XY triangular-lattice fragment of five spins with a mode that stretches one bond and shortens another

With Pauli matrices X, Y, Z, and no cut-off on the quanta, whose energy is the unit,
H = h + a†a + gV(a + a†), g = 0.6,
h = 0.25(X₁ + X₂ + X₃ + X₄ + X₅) + X₁X₂ + Y₁Y₂ + X₂X₃ + Y₂Y₃ + X₂X₅ + Y₂Y₅ + X₃X₄ + Y₃Y₄ + X₃X₅ + Y₃Y₅ + X₄X₅ + Y₄Y₅,
V = X₃X₄ + Y₃Y₄ − X₄X₅ − Y₄Y₅.
Enclose the lowest energy E.

Bounds are rounded outwards (lower ones down, upper ones up). Gaps come from the printed numbers.

h has the lowest level −5.7367. With |A|² = A†A, dropping |a + gV|² leaves h − 0.36V² ≥ −7.596, where
V² = 4 − 2(Z₃Z₄ + X₃X₅ + Y₃Y₅ + Z₄Z₅).
The bound ignores the commutators
C = [h, V] = 0.5i(Y₃Z₄ + Z₃Y₄ − Y₄Z₅ − Z₄Y₅) + 2i(X₂Z₃Y₄ − Y₂Z₃X₄ − X₂Y₄Z₅ + Y₂X₄Z₅ − X₃Y₄Z₅ + Y₃X₄Z₅ − Z₃X₄Y₅ + Z₃Y₄X₅) − 4i(X₃Z₄Y₅ − Y₃Z₄X₅),
D = [V, C] = −X₃ − X₅ − 2X₄ − 4(X₂X₃ + Y₂Y₃ + X₂X₅ + Y₂Y₅) − 8(X₃X₄ + Y₃Y₄ − Z₃Z₄ + X₃X₅ + Y₃Y₅ + X₄X₅ + Y₄Y₅ − Z₄Z₅) − 16Z₃Z₅ − X₃Y₄Y₅ + X₃Z₄Z₅ − Y₃Y₄X₅ + Z₃Z₄X₅ + 2Y₃X₄Y₅ + 4(X₂X₃Z₄Z₅ + X₂Z₃Z₄X₅ + Y₂Y₃Z₄Z₅ + Y₂Z₃Z₄Y₅),
C†C = 65 + 4X₂ + 6(X₃ + X₅) + 8(X₂X₃ + Y₂Y₃ + X₂X₅ + Y₂Y₅ − Z₃Z₄ − X₃X₅ − Z₄Z₅) − 16(Z₂Z₄ − Y₃Y₄ − Y₄Y₅) + 16.5(X₃X₄ + X₄X₅) − 8.5Y₃Y₅ − 48.5Z₃Z₅ + 2(X₂X₃X₄ + Y₂X₃Y₄ + X₂X₄X₅ + Y₂Y₄X₅ + X₃Y₄Y₅ − X₃Z₄Z₅ + Y₃Y₄X₅ − Z₃Z₄X₅) − 4(X₂Z₃Z₅ − Z₃X₄Z₅) + 12X₃X₄X₅ + 8Y₃X₄Y₅ + 32(X₂X₃X₄X₅ + X₂Y₃X₄Y₅ + Y₂X₃Y₄X₅ + Y₂Y₃Y₄Y₅) − 8(X₂X₃Z₄Z₅ + X₂Z₃Z₄X₅ + Y₂Y₃Z₄Z₅ + Y₂Z₃Z₄Y₅) + 16Z₂Z₃Z₄Z₅.

Eigenstates have ⟨[H, Va]⟩ = ⟨(C − V)a − gV²⟩ = 0. Adding cg times this and its adjoint turns the square into |a + g(1 − c)V − gcC|², and leaves h − g²[(1 + c²)V² − c(1 − c)D + c²C†C]. Its lowest level, a lower bound on E for any c, is at least −7.490 at c = 0.03, −7.448 at 0.05, −7.440 at 0.1, −7.578 at 0.15 and −8.373 at 0.2 (near the best of eleven values tried, 20 ms in all). For c = 0.1 the operator is
h − 0.3636V² + 0.0324D − 0.0036C†C = −1.6884 + 0.25X₁ + 0.2356X₂ + 0.196(X₃ + X₅) + 0.1852X₄ + X₁X₂ + Y₁Y₂ + 0.8416(X₂X₃ + Y₂Y₃ + X₂X₅ + Y₂Y₅) + 0.0576Z₂Z₄ + 0.6814(X₃X₄ + X₄X₅) + 0.6832(Y₃Y₄ + Y₄Y₅) + 1.0152(Z₃Z₄ + Z₄Z₅) + 1.4968X₃X₅ + 1.4986Y₃Y₅ − 0.3438Z₃Z₅ − 0.0072(X₂X₃X₄ + Y₂X₃Y₄ + X₂X₄X₅ + Y₂Y₄X₅) + 0.0144(X₂Z₃Z₅ − Z₃X₄Z₅) − 0.0432X₃X₄X₅ − 0.0396(X₃Y₄Y₅ − X₃Z₄Z₅ + Y₃Y₄X₅ − Z₃Z₄X₅) + 0.036Y₃X₄Y₅ − 0.1152(X₂X₃X₄X₅ + X₂Y₃X₄Y₅ + Y₂X₃Y₄X₅ + Y₂Y₃Y₄Y₅) + 0.1584(X₂X₃Z₄Z₅ + X₂Z₃Z₄X₅ + Y₂Y₃Z₄Z₅ + Y₂Z₃Z₄Y₅) − 0.0576Z₂Z₃Z₄Z₅.

The adiabatic bound works with the coordinate q = (a + a†)/2 instead. The zero-point energy of an oscillator of frequency κ gives a†a ≥ (1 − κ²)q² − (1 − κ)/2, and what is left can be minimized at each q. The lowest level of h + 1.2qV is concave in q, so it lies above its chords, and its slope is at most 3.48 in size. At q = 0, ±0.25, …, ±2 it is at least −5.737, −5.944, −6.429, −7.043, −7.721, −8.437, −9.18, −9.942, −10.718. With κ = 0.1 the worst piece is −4.608 − 3.048q + 0.99q² − 0.45, at q ≈ 1.539, so E ≥ −7.405. A finer and wider grid gives −7.403 at κ = 0.1, and a coherent state at q = 1.5 gives E ≤ −6.929.

Ritz gives −6.242 with 1 quantum, −6.522 with 2, −6.843 with 4 and −6.9783 with 8. From below, E ≥ x if every 32×32 pivot Fₙ = h + n − x − (n + 1)g²VFₙ₊₁⁻¹V is positive, where a completed square shows Fₙ ≥ n/2 for large n. With that and Ritz at 27 quanta, E is in [−6.9818131, −6.9818130] (90 ms). Relative to the shift from h's level (≈ 1.25) the gaps are 49% (square), 37% (commutator) and 34% (adiabatic).

uncertified means | h | V² | D | C†C
lowest level at c = 0 | −5.55 | 5.69 | 12.36 | 12.91
at c = 0.1 | −4.99 | 6.59 | −0.74 | 7.93
Ritz state, with ⟨a†a⟩ ≈ 2.1 | −4.74 | 6.94 | 16.87 | 90.70

As g varies, with the lower bounds on the left:
g | square | commutator (c) | adiabatic (κ) | E | coherent state
0.15 | −5.841 | −5.799 (0.2) | −5.797 (0.88) | [−5.774, −5.773] | −5.736
0.3 | −6.163 | −6.010 (0.2) | −6.000 (0.55) | [−5.902, −5.901] | −5.736
0.45 | −6.734 | −6.499 (0.15) | −6.483 (0.25) | [−6.214, −6.213] | −6.042
0.6 | −7.596 | −7.440 (0.1) | −7.403 (0.1) | [−6.982, −6.981] | −6.929
0.9 | −10.730 | −10.405 (0.02) | −10.600 (0.05) | [−10.123, −10.122] | −10.107
1.2 | −15.770 | −15.201 (0.02) | −15.451 (0) | [−14.956, −14.955] | −14.949